Freezing one spin at a time: a lower bound for a C₁₁H₁₁ anion with one square in the Hubbard model

The neutral parent is C₁₁H₁₁, with the SMILES [CH2]C(=C)C=CC1=CC(=C)C1=C. Its 11 carbons, numbered in that order, have one π orbital each, and the 11 bonds are 1–2–3, 4–5–6–7–8–9, 10–11, 2–4, 6–10 and 8–10. The Hamiltonian is H = −t Σ hᵢⱼ + U Σ nᵢ↑nᵢ↓, where hᵢⱼ = Σσ (c†ᵢσ cⱼσ + h.c.) hops along a bond. Here t = 1 and U = 3, so energies are in units of t.

We bound E₀, the lowest energy of this finite lattice model with 12 π electrons, from below using only 11×11 matrices.

Bounds are rounded outwards (lower ones down, upper ones up), unless marked “about”. Gaps and percentages come from the printed numbers.

The Hückel levels are ±2.367, ±1.848, ±1.119, ±0.765, ±0.377 and 0, so 12 free electrons close a shell below a gap of 0.377. Minimizing the one-body part and the interaction separately gives about −9.95. From above, the best determinant found, with Sᶻ = 1, gives −3.950 and a Lanczos vector of spin 1 over 213,444 determinants gives E₀ ≤ −4.971, a correlation energy of 1.021.

Every multiplet has a state with six electrons of each spin. Write H = H↑ + H↓, where H↑ has the up spins' one-body terms and half of the interaction. The down electrons don't move in H↑ (a Falicov–Kimball model), so its minimum is found by freezing them on six atoms, raising those by 1.5, and filling the lowest six levels. H↓ has the same minimum. There are 462 patterns, in 336 symmetry classes, and all were bounded in interval arithmetic in 0.03 s. These are the lowest eight and the highest two. A bond is cut if just one of its ends holds a frozen electron.

frozen on | equivalent patterns | bonds cut | moving electrons there | energy ≥
{2, 5, 7, 8, 9, 10} | 1 | 8 | 1.83 | −3.0255
{2, 5, 6, 7, 9, 10} | 1 | 8 | 1.84 | −2.9933
{2, 5, 6, 7, 8, 10} | 1 | 6 | 1.81 | −2.9724
{2, 4, 5, 6, 8, 11} | 1 | 8 | 1.85 | −2.9715
{2, 4, 5, 7, 9, 10} | 1 | 9 | 1.87 | −2.9468
{2, 5, 7, 9, 10, 11} | 1 | 10 | 1.93 | −2.9296
{2, 5, 7, 8, 9, 11} | 1 | 8 | 1.92 | −2.9143
{2, 4, 6, 7, 8, 10} | 1 | 6 | 1.87 | −2.9123
{1, 3, 6, 7, 8, 9} | 1 | 5 | 1.93 | −2.1536
{1, 2, 3, 7, 8, 9} | 1 | 3 | 2.15 | −2.0930

With {2, 5, 7, 8, 9, 10} frozen, the filled levels are −1.536, −1.183, −0.442, −0.161, 0 and 0.297, and the next is 1.594. Before rounding, the filled levels add up to the table's first energy, so E₀ ≥ 2×(−3.0255) = −6.0510. That closes 78% of the distance from −9.95 to the upper bound and leaves 106% of the correlation energy.

Nothing yet makes the frozen and the moving electrons share one density, as the two spins do at Sᶻ = 0 in any multiplet. Adding Σ wᵢ(nᵢ↑ − nᵢ↓) to H↑ and subtracting it from H↓ leaves H unchanged, and keeps the halves mirror images. A moving electron now pays wᵢ and a frozen one −wᵢ. The table gives mean densities per spin and atom for the pattern above, each rounded on its own, and tuned values of w, with w₁ = 0.

equivalent atoms | frozen | moving | trial state | w
1, 3 | 0 | 0.89 | 0.52 | 0
2 | 1 | 0.29 | 0.53 | −0.19
4 | 0 | 0.80 | 0.58 | −0.1
5 | 1 | 0.24 | 0.57 | −0.13
6 | 0 | 0.76 | 0.58 | −0.12
7 | 1 | 0.21 | 0.57 | −0.06
8 | 1 | 0.53 | 0.54 | −0.15
9 | 1 | 0.30 | 0.55 | −0.06
10 | 1 | 0.26 | 0.51 | −0.14
11 | 0 | 0.84 | 0.52 | −0.07

lowest patterns now | bonds cut | filled levels' sum ≥ | Σw over the pattern | energy ≥
{2, 5, 7, 9, 10, 11} | 10 | −3.4273 | −0.65 | −2.7773
{1, 4, 6, 8, 9, 11} | 9 | −3.2727 | −0.5 | −2.7727
{1, 2, 4, 6, 8, 11} | 9 | −3.4022 | −0.63 | −2.7722
{1, 4, 6, 8, 10, 11} | 7 | −3.3506 | −0.58 | −2.7706
{1, 3, 5, 7, 10, 11} | 8 | −3.1703 | −0.4 | −2.7703
{1, 4, 6, 7, 8, 11} | 8 | −3.2698 | −0.5 | −2.7698

So E₀ ≥ 2×(−2.7773) = −5.5546, and the gap shrinks by 46%, to 57% of the correlation energy. For other U and electron numbers N the same steps give:

U | N | a lowest pattern at w = 0 | bonds cut | E₀ ≥ | with tuned w | E₀ ≤ (determinant)
−4 | 12 | {1, 3, 4, 6, 8, 11} | 11 | −31.001 | −30.790 | −28.964
0.5 | 12 | {2, 5, 7, 8, 9, 10} | 8 | −11.530 | −11.367 | −11.270
2 | 12 | {2, 5, 7, 8, 9, 10} | 8 | −7.995 | −7.558 | −6.532
4 | 12 | {2, 5, 7, 8, 9, 10} | 8 | −4.316 | −3.780 | −1.810
8 | 12 | {2, 5, 6, 7, 8, 10} | 6 | 1.312 | 1.996 | 4.303
16 | 12 | {2, 5, 6, 7, 8, 10} | 6 | 10.411 | 11.189 | 13.110
3 | 10 | {1, 3, 4, 6, 11} | 8 | −9.051 | −8.555 | −6.950
3 | 14 | {2, 5, 6, 7, 8, 10, 11} | 5 | −1.261 | −0.409 | 0.982